Three-spin clusters in a Heisenberg magnet on a sawtooth ring of four triangles

Site i has spin sᵢ and spin vector Sᵢ (ħ = 1). Enclose the lowest eigenvalue E₀ of
  (a) H = 3S₁·S₂ + 2S₁·S₃ + 2S₁·S₇ + 3S₁·S₈ + 3S₂·S₃ + 3S₃·S₄ + 2S₃·S₅ + 3S₄·S₅ + 3S₅·S₆ + 2S₅·S₇ + 3S₆·S₇ + 3S₇·S₈, with all spins 1/2
  (b) H = S₁·S₂ + S₁·S₃ + S₁·S₇ + S₁·S₈ + S₂·S₃ + S₃·S₄ + S₃·S₅ + S₄·S₅ + S₅·S₆ + S₅·S₇ + S₆·S₇ + S₇·S₈, with all spins 1/2
  (c) H = 3S₁·S₂ + 3S₁·S₃ + 3S₁·S₇ + S₁·S₈ + S₂·S₃ + 3S₃·S₄ + 3S₃·S₅ + S₄·S₅ + 3S₅·S₆ + 3S₅·S₇ + S₆·S₇ + 3S₇·S₈, with all spins 1/2

Bounds are rounded outwards (lower ones down, upper ones up). Percentages come from the rounded numbers as printed.

(a) Giving each term its own lowest eigenvalue, E₀ ≥ −24. On the doublets of three spins ½, the swaps 2Sᵢ·Sⱼ + ½ act as reflections in mirrors 60° apart. So a cluster with couplings u, v, w has the levels −(u + v + w)/4 ± R/2, with R² = u² + v² + w² − uv − uw − vw, and a quartet at (u + v + w)/4. Split H into these parts:
  2S₁·S₂ + 2S₁·S₃ + 2S₂·S₃ has R² = 4 + 4 + 4 − 4 − 4 − 4 = 0, minimum −3/2
  S₁·S₂ + S₁·S₈ has R² = 1 + 1 − 1 = 1, minimum −1
  2S₁·S₇ + 2S₁·S₈ + 2S₇·S₈ has R² = 0, minimum −3/2
  S₂·S₃ + S₃·S₄ has R² = 1, minimum −1
  2S₃·S₄ + 2S₃·S₅ + 2S₄·S₅ has R² = 0, minimum −3/2
  S₄·S₅ + S₅·S₆ has R² = 1, minimum −1
  2S₅·S₆ + 2S₅·S₇ + 2S₆·S₇ has R² = 0, minimum −3/2
  S₆·S₇ + S₇·S₈ has R² = 1, minimum −1
The shared terms add up: 2 + 1 = 3 for S₁·S₂, S₂·S₃, S₇·S₈, S₄·S₅, S₆·S₇; 1 + 2 = 3 for S₁·S₈, S₃·S₄, S₅·S₆. So E₀ ≥ −10.

For an upper bound, take a − b, where a = (1,2)(3,4)(5,6)(7,8), b = (1,8)(2,3)(4,5)(6,7) are products of singlets (↑↓ − ↓↑)/√2. Between two of them, Sᵢ·Sⱼ is −3/4 or 3/4 times the overlap if their bonds link i to j in an odd or even number of steps, and otherwise 0. So
  ⟨a|H|a⟩ = (3/4)(−3 − 3 − 3 − 3) = −9
  ⟨a|b⟩ = −1/8, ⟨a|H|b⟩ = (−3/32)(−3 + 2 + 2 − 3 − 3 − 3 + 2 − 3 − 3 + 2 − 3 − 3) = 3/2
  ⟨b|H|b⟩ = (3/4)(−3 − 3 − 3 − 3) = −9
and ⟨H⟩ = [−9 − 2·(3/2) − 9]/[1 − 2·(−1/8) + 1] = −28/3 ≤ −9.3333.

Hence −10 ≤ E₀ ≤ −9.3333, a gap of 7.1% of the trial energy's depth below the spectrum's mean (at 0). Numerically (uncertified) E₀ ≈ −9.5130, so the lower bound has 73% of the slack.

(b) Term by term, E₀ ≥ −9. Split H into these parts:
  S₁·S₂ + S₁·S₃ + S₂·S₃ has R² = 1 + 1 + 1 − 1 − 1 − 1 = 0, minimum −3/4
  S₁·S₇ + S₁·S₈ + S₇·S₈ has R² = 0, minimum −3/4
  S₃·S₄ + S₃·S₅ + S₄·S₅ has R² = 0, minimum −3/4
  S₅·S₆ + S₅·S₇ + S₆·S₇ has R² = 0, minimum −3/4
So E₀ ≥ −3.

For an upper bound, take the state with
  the singlets S₁·S₈ = S₂·S₃ = S₄·S₅ = S₆·S₇ = −3/4
A bond between separate factors of the state gives ⟨Sᵢᶻ⟩⟨Sⱼᶻ⟩. This gives ⟨H⟩ = −3/4 − 3/4 − 3/4 − 3/4 = −3. The bounds meet, so E₀ = −3.

(c) Term by term, E₀ ≥ −21. Split H into these parts:
  3S₁·S₂ + 3S₁·S₃ + S₂·S₃ has R² = 9 + 9 + 1 − 9 − 3 − 3 = 4, minimum −11/4
  3S₁·S₇ + S₁·S₈ + 3S₇·S₈ has R² = 9 + 1 + 9 − 3 − 9 − 3 = 4, minimum −11/4
  3S₃·S₄ + 3S₃·S₅ + S₄·S₅ has R² = 4, minimum −11/4
  3S₅·S₆ + 3S₅·S₇ + S₆·S₇ has R² = 4, minimum −11/4
So E₀ ≥ −11.

For an upper bound, take 3a + b + c + d, where a = (1,2)(3,4)(5,6)(7,8), b = (1,2)(3,4)(5,7)(6,8), c = (1,2)(3,5)(4,6)(7,8), d = (1,3)(2,4)(5,6)(7,8). Between two of them, Sᵢ·Sⱼ is −3/4 or 3/4 times the overlap if their bonds link i to j in an odd or even number of steps, and otherwise 0. So
  ⟨a|H|a⟩ = (3/4)(−3 − 3 − 3 − 3) = −9
  ⟨a|b⟩ = 1/2, ⟨a|H|b⟩ = (3/8)(−3 − 3 − 3 − 3 + 1 − 3) = −21/4
  ⟨a|c⟩ = 1/2, ⟨a|H|c⟩ = (3/8)(−3 − 3 − 3 + 1 − 3 − 3) = −21/4
  ⟨a|d⟩ = 1/2, ⟨a|H|d⟩ = (3/8)(−3 − 3 + 1 − 3 − 3 − 3) = −21/4
  ⟨b|H|b⟩ = (3/4)(−3 − 3 − 3) = −27/4
  ⟨b|c⟩ = 1/4, ⟨b|H|c⟩ = (3/16)(−3 − 3 − 3 + 1 − 3 − 3 + 1 − 3) = −3
  ⟨b|d⟩ = 1/4, ⟨b|H|d⟩ = (3/16)(−3 − 3 + 1 − 3 − 3 − 3 + 1 − 3) = −3
  ⟨c|H|c⟩ = (3/4)(−3 − 3 − 3) = −27/4
  ⟨c|d⟩ = 1/4, ⟨c|H|d⟩ = (3/16)(−3 − 3 + 1 − 3 − 3 + 1 − 3 − 3) = −3
  ⟨d|H|d⟩ = (3/4)(−3 − 3 − 3) = −27/4
and ⟨H⟩ = [9·(−9) + 6·(−21/4) + 6·(−21/4) + 6·(−21/4) − 27/4 + 2·(−3) + 2·(−3) − 27/4 + 2·(−3) − 27/4]/[9 + 6·(1/2) + 6·(1/2) + 6·(1/2) + 1 + 2·(1/4) + 2·(1/4) + 1 + 2·(1/4) + 1] = −19/2 = −9.5.

Hence −11 ≤ E₀ ≤ −9.5, a gap of 16% of the trial energy's depth below the spectrum's mean (at 0). Numerically E₀ ≈ −9.7250, so the lower bound has 85% of the slack.